Barta and Temple with polynomials for a Coulomb potential in a ball

(a) A particle in the unit ball, with ψ = 0 on the boundary, has H = −∇² + V with V = −2/r (ħ²/2m = 1). E₀ is its lowest energy. Enclose E₀.
(b) As in (a), with V = −3/r.
(c) As in (a), with V = −6/r.

Bounds are rounded outwards (lower ones down, upper ones up), the second level without V is rounded down, and energy variances are rounded up. Gaps and percentages come from the rounded numbers as printed.

(a) The ground state has no node, so work among radial states. Here ∇²ψ = ψ″ + 2ψ′/r, with weight r².

If ψ > 0 inside, Barta's inequality gives E₀ ≥ inf U, where U = Hψ/ψ.

For ψ = (1 − r)(1 − 2r/5) = 1 − 7r/5 + 2r²/5, Hψ = 4/(5r) + 2/5 − 4r/5, and
  r(1 − r)(5 − 2r)(U − 4) = 4 − 18r + 24r² − 8r³ = (r − 1/2)²(16 − 8r) ≥ 0
so E₀ ≥ 4.

For ψ = (1 − r)(1 − r/5 − r²/5) = 1 − 6r/5 + r³/5, Hψ = 2/(5r) + 12/5 − 12r/5 − 2r²/5, and
  r(5 − r − r²)(U − 22/5) = 2 − 8r + 32r²/5 + 22r³/5 = (r − 1/2)²(359/60 + 22r/5) + (289/60)(r − 11/34)² ≥ 0
so E₀ ≥ 22/5 = 4.4.

Without V the second level of this sector is 4π² > 39. As for hydrogen, −(1/5)∇² − 2/r ≥ −1²/(1/5) = −5, which leaves 4/5 of the kinetic energy. So H's second level is E₁ ≥ 156/5 − 5 > 26 = ρ. If E₁ ≥ ρ, then (H − E₀)(H − ρ) ≥ 0, so a state of mean energy η < ρ and variance σ² gives Temple's bounds η − σ²/(ρ − η) ≤ E₀ ≤ η.

For ψ = 1 − r − r²/3 + r³/3, (H − 5)ψ = −1 + 5r/3 + r² − 5r³/3. Averaging over the normalized measure, ⟨rⁿ⟩ = 3/(n + 3). Then
  ‖ψ‖² = ⟨1 − 2r + r²/3 + 4r³/3 − 5r⁴/9 − 2r⁵/9 + r⁶/9⟩ = 1 − 3/2 + 1/5 + 2/3 − 5/21 − 1/12 + 1/27 = 311/3780
  (ψ, (H − 5)ψ) = ⟨−1 + 8r/3 − r²/3 − 32r³/9 + 17r⁴/9 + 8r⁵/9 − 5r⁶/9⟩ = −1 + 2 − 1/5 − 16/9 + 17/21 + 1/3 − 5/27 = −19/945
  ‖(H − 5)ψ‖² = ⟨1 − 10r/3 + 7r²/9 + 20r³/3 − 41r⁴/9 − 10r⁵/3 + 25r⁶/9⟩ = 1 − 5/2 + 7/15 + 10/3 − 41/21 − 5/4 + 25/27 = 89/3780
so η = 5 + (−19/945)/(311/3780) = 1479/311 and σ² = (89/3780)/(311/3780) − (76/311)² < 0.227. Thus E₀ ≥ 1479/311 − 0.227/(26 − 1479/311) > 4.7449.

So 4.7449 ≤ E₀ ≤ 4.7557, a gap of 0.11% of the kinetic energy (10.1). Numerically (uncertified) E₀ ≈ 4.74798. On the same scale the lower bounds 4.0000, 4.4000 and 4.7449 miss it by 7.4%, 3.4% and 0.030%, and the upper by 0.076%.

(b) For ψ = (1 − r)(1 − r/2) = 1 − 3r/2 + r²/2, Hψ = 3/2 − 3r/2, and
  (2 − r)(U − 3/2) = 3r/2 ≥ 0
so E₀ ≥ 3/2 = 1.5.

For ψ = (1 − r)(1 − 9r/16 + 7r²/160) = 1 − 25r/16 + 97r²/160 − 7r³/160, Hψ = 1/(8r) + 21/20 − 207r/160 + 21r²/160, and
  r(1 − r)(160 − 90r + 7r²)(U − 11/6) = 20 − 376r/3 + 754r²/3 − 941r³/6 + 77r⁴/6 = (r − 3/8)²[(1 − r)(1075/8 − 77r/6) + 1823/384] + (3571/8192 − 223r/768) ≥ 0
so E₀ ≥ 11/6 > 1.8333.

As for hydrogen, −(1/4)∇² − 3/r ≥ −(3/2)²/(1/4) = −9, which leaves 3/4 of the kinetic energy. So H's second level is E₁ ≥ 117/4 − 9 > 20 = ρ.

For ψ = 1 − 3r/2 + r²/2, (H − 2)ψ = −1/2 + 3r/2 − r². Averaging over the normalized measure, ⟨rⁿ⟩ = 3/(n + 3). Then
  ‖ψ‖² = ⟨1 − 3r + 13r²/4 − 3r³/2 + r⁴/4⟩ = 1 − 9/4 + 39/20 − 3/4 + 3/28 = 2/35
  (ψ, (H − 2)ψ) = ⟨−1/2 + 9r/4 − 7r²/2 + 9r³/4 − r⁴/2⟩ = −1/2 + 27/16 − 21/10 + 9/8 − 3/14 = −1/560
  ‖(H − 2)ψ‖² = ⟨1/4 − 3r/2 + 13r²/4 − 3r³ + r⁴⟩ = 1/4 − 9/8 + 39/20 − 3/2 + 3/7 = 1/280
so η = 2 + (−1/560)/(2/35) = 63/32 and σ² = (1/280)/(2/35) − (1/32)² = 63/1024. Thus E₀ ≥ 63/32 − (63/1024)/(20 − 63/32) = 1134/577 > 1.9653.

So 1.9653 ≤ E₀ ≤ 1.9688, a gap of 0.033% of the kinetic energy (10.6). Numerically (uncertified) E₀ ≈ 1.96658. On the same scale the lower bounds 1.5000, 1.8333 and 1.9653 miss it by 4.4%, 1.3% and 0.012%, and the upper by 0.021%.

(c) For ψ = (1 − r)(1 − 2r + 2r²) = 1 − 3r + 4r² − 2r³, Hψ = 12r² − 6, and
  (1 − r)(1 − 2r + 2r²)(U + 40/3) = 22/3 − 40r + 196r²/3 − 80r³/3 = (r − 2/5)²(43 − 80r/3) + (r − 2/3)² + 2/225 ≥ 0
so E₀ ≥ −40/3 > −13.334.

As for hydrogen, −(1/2)∇² − 6/r ≥ −3²/(1/2) = −18, which leaves 1/2 of the kinetic energy. So H's second level is E₁ ≥ 39/2 − 18 > 1 = ρ.

For ψ = 1 − 5r/2 + 9r²/4 − 3r³/4, (H + 8)ψ = −1/r + 19/2 − 49r/2 + 45r²/2 − 6r³. Averaging over the normalized measure, ⟨rⁿ⟩ = 3/(n + 3). Then
  ‖ψ‖² = ⟨1 − 5r + 43r²/4 − 51r³/4 + 141r⁴/16 − 27r⁵/8 + 9r⁶/16⟩ = 1 − 15/4 + 129/20 − 51/8 + 423/112 − 81/64 + 3/16 = 53/2240
  (ψ, (H + 8)ψ) = ⟨−1/r + 12 − 101r/2 + 847r²/8 − 249r³/2 + 84r⁴ − 243r⁵/8 + 9r⁶/2⟩ = −3/2 + 12 − 303/8 + 2541/40 − 249/4 + 36 − 729/64 + 3/2 = 3/320
  ‖(H + 8)ψ‖² = ⟨1/r² − 19/r + 557/4 − 1021r/2 + 4159r²/4 − 2433r³/2 + 3201r⁴/4 − 270r⁵ + 36r⁶⟩ = 3 − 57/2 + 557/4 − 3063/8 + 12477/20 − 2433/4 + 9603/28 − 405/4 + 12 = 53/280
so η = −8 + (3/320)/(53/2240) = −403/53 and σ² = (53/280)/(53/2240) − (21/53)² < 7.85. Thus E₀ ≥ −403/53 − 7.85/(1 + 403/53) > −8.517.

So −8.517 ≤ E₀ ≤ −7.603, a gap of 6.6% of the kinetic energy (13.9). Numerically (uncertified) E₀ ≈ −7.6314. On the same scale the lower bounds −13.334 and −8.517 miss it by 41% and 6.4%, and the upper by 0.20%.